Ising model on the rhombohedral lattice of chains: how to share the energy among clusters

The infinite rhombohedral lattice of chains consists of the integer points (x, y, z) with x − y ≡ z mod 3, with metric R² = 10x² + 10xy + 10y² + z². Each site has a spin σ = ±1, and H = Σ J σᵢσⱼ, counting each pair once, with couplings labelled by symmetry class.

class | R² | example | pairs per site
1 | 9 | (0,0,0) to (0,0,3) | 1
2 | 11 | (0,0,0) to (1,0,1) | 3
3 | 14 | (0,0,0) to (0,1,2) | 3

Bound the ground-state energy per site, E₀, for (J₁, J₂, J₃) = (2, 1, 1), (4, −4, 1) and (4, 3, 2).

With spatial averages C = ⟨σᵢσⱼ⟩, the energy per site is E = J₁C₁ + 3J₂C₂ + 3J₃C₃. If a cluster's energy ε averages to E over its symmetry images, then E₀ ≥ min ε. Equal shares divide each coefficient by the number of such terms in the cluster. Optimized shares, from a linear program, move weight between terms that are congruent under the lattice's symmetries. Consistent marginals also allow differences of congruent products that are not in H, which average to zero too. Every bound is checked exactly on all states. The clusters need not be nested, and a site's letter also stands for its value.

sites | cluster | terms in C₁, C₂, C₃ | states up to symmetry
5 | a (1,0,−2), b (2,−1,0), c (0,0,0), d (1,1,0), e (1,0,1) | 1, 3, 3 | 16
8 | a (0,1,−1), b (0,0,0), c (1,1,0), d (−1,2,0), e (1,0,1), f (−1,1,1), g (0,2,1), k (0,1,2) | 1, 12, 6 | 46
9 | a (1,0,−2), b (2,−1,0), c (0,0,0), d (1,1,0), e (1,0,1), f (1,−1,2), g (2,0,2), k (0,1,2), l (1,0,4) | 2, 6, 12 | 92
10 | a (1,0,−2), b (0,1,−1), c (0,0,0), d (1,1,0), e (1,0,1), f (0,1,2), g (0,0,3), k (1,1,3), l (1,0,4), m (0,1,5) | 6, 11, 10 | 336
13 | a (1,−1,−1), b (2,0,−1), c (0,1,−1), d (2,−1,0), e (0,0,0), f (1,1,0), g (1,0,1), k (1,−1,2), l (2,0,2), m (0,1,2), o (2,−1,3), p (0,0,3), r (1,1,3) | 6, 18, 12 | 860

The 5-site cluster can be checked by hand. The table below lists its states up to symmetry and a flip of all spins, with their sums of the terms in C₁, C₂, C₃, and their energies.
For (2, 1, 1), equal shares for (C₁, C₂, C₃) are (2, 1, 1), which gives ε₁ ≥ −4.
For (4, −4, 1), equal shares are (4, −4, 1), which gives ε₂ ≥ −19.
For (4, 3, 2), equal shares are (4, 3, 2), which gives ε₃ ≥ −11.

abcde | sums of its terms | ε₁ | ε₂ | ε₃
+++++ | 1, 3, 3 | 8 | −5 | 19
++++− | −1, −3, 3 | −2 | 11 | −7
+++−+ | 1, 1, 1 | 4 | 1 | 9
+++−− | −1, −1, 1 | −2 | 1 | −5
++−−+ | 1, −1, −1 | 0 | 7 | −1
++−−− | −1, 1, −1 | −2 | −9 | −3
+−−−+ | 1, −3, −3 | −4 | 13 | −11
+−−−− | −1, 3, −3 | −2 | −19 | −1

For (2, 1, 1), take σ = −1 only where z ≡ 0, 1 mod 4 (4-site cell). Its moments (C₁, C₂, C₃) are (0, 0, −1), so E₀ ≤ −3. The table gives a lowest state of each cluster under equal shares, and its lower bounds. Gaps, in brackets, are relative to the ordering energy (a uniformly random configuration’s energy minus this one’s), 3. Consistent marginals gain nothing over optimized shares on these clusters. An entry “same” repeats the bound to its left.

sites | lowest state | equal | optimized
5 | +−−−+ | −4 (33%) | same
8 | ++++−−−− | −5 (67%) | −3
9 | ++++−−−−+ | −7/2 (17%) | −3
10 | ++−−−+++−− | −112/33 (13%) | −3
13 | ++++++−−−−+++ | −3 | same

So E₀ = −3. On 8 sites equal shares pick ++++−−−−, which, averaged over the cluster's symmetries, gives ⟨be⟩ = −1 but ⟨ab⟩ = 1, although these are congruent.

For (4, −4, 1), take σ = −1 only where x + z ≡ 0 mod 2 (2-site cell). Its moments are (−1, 1/3, −1/3), so E₀ ≤ −9. Gaps, in brackets, are relative to the ordering energy, 9. Consistent marginals gain nothing over optimized shares on these clusters.

sites | lowest state | equal | optimized
5 | +−−−− | −19 (111%) | same
8 | +++++++− | −10 (11%) | −9
9 | +−−−−−−−+ | −16 (78%) | −9
10 | +−−−−++++− | −619/55 (25%) | −9
13 | +++++++−−−−−− | −27/2 (50%) | −9

So E₀ = −9.

For (4, 3, 2), take σ = −1 only where z ≡ 0 mod 2 (2-site cell). Its moments are (−1, −1, 1), so E₀ ≤ −7. Gaps, in brackets, are relative to the ordering energy, 7. Consistent marginals gain nothing over optimized shares on these clusters.

sites | lowest state | equal | optimized
5 | +−−−+ | −11 (57%) | same
8 | ++++−−−− | −10 (43%) | −7
9 | ++++−++++ | −7 | same
10 | +−++−+−−+− | −7 | same
13 | +++−−−+−−−+++ | −7 | same

So E₀ = −7.

The linear programs for the two largest clusters took 0.1 s on 10 sites and 0.2 s on 13 sites.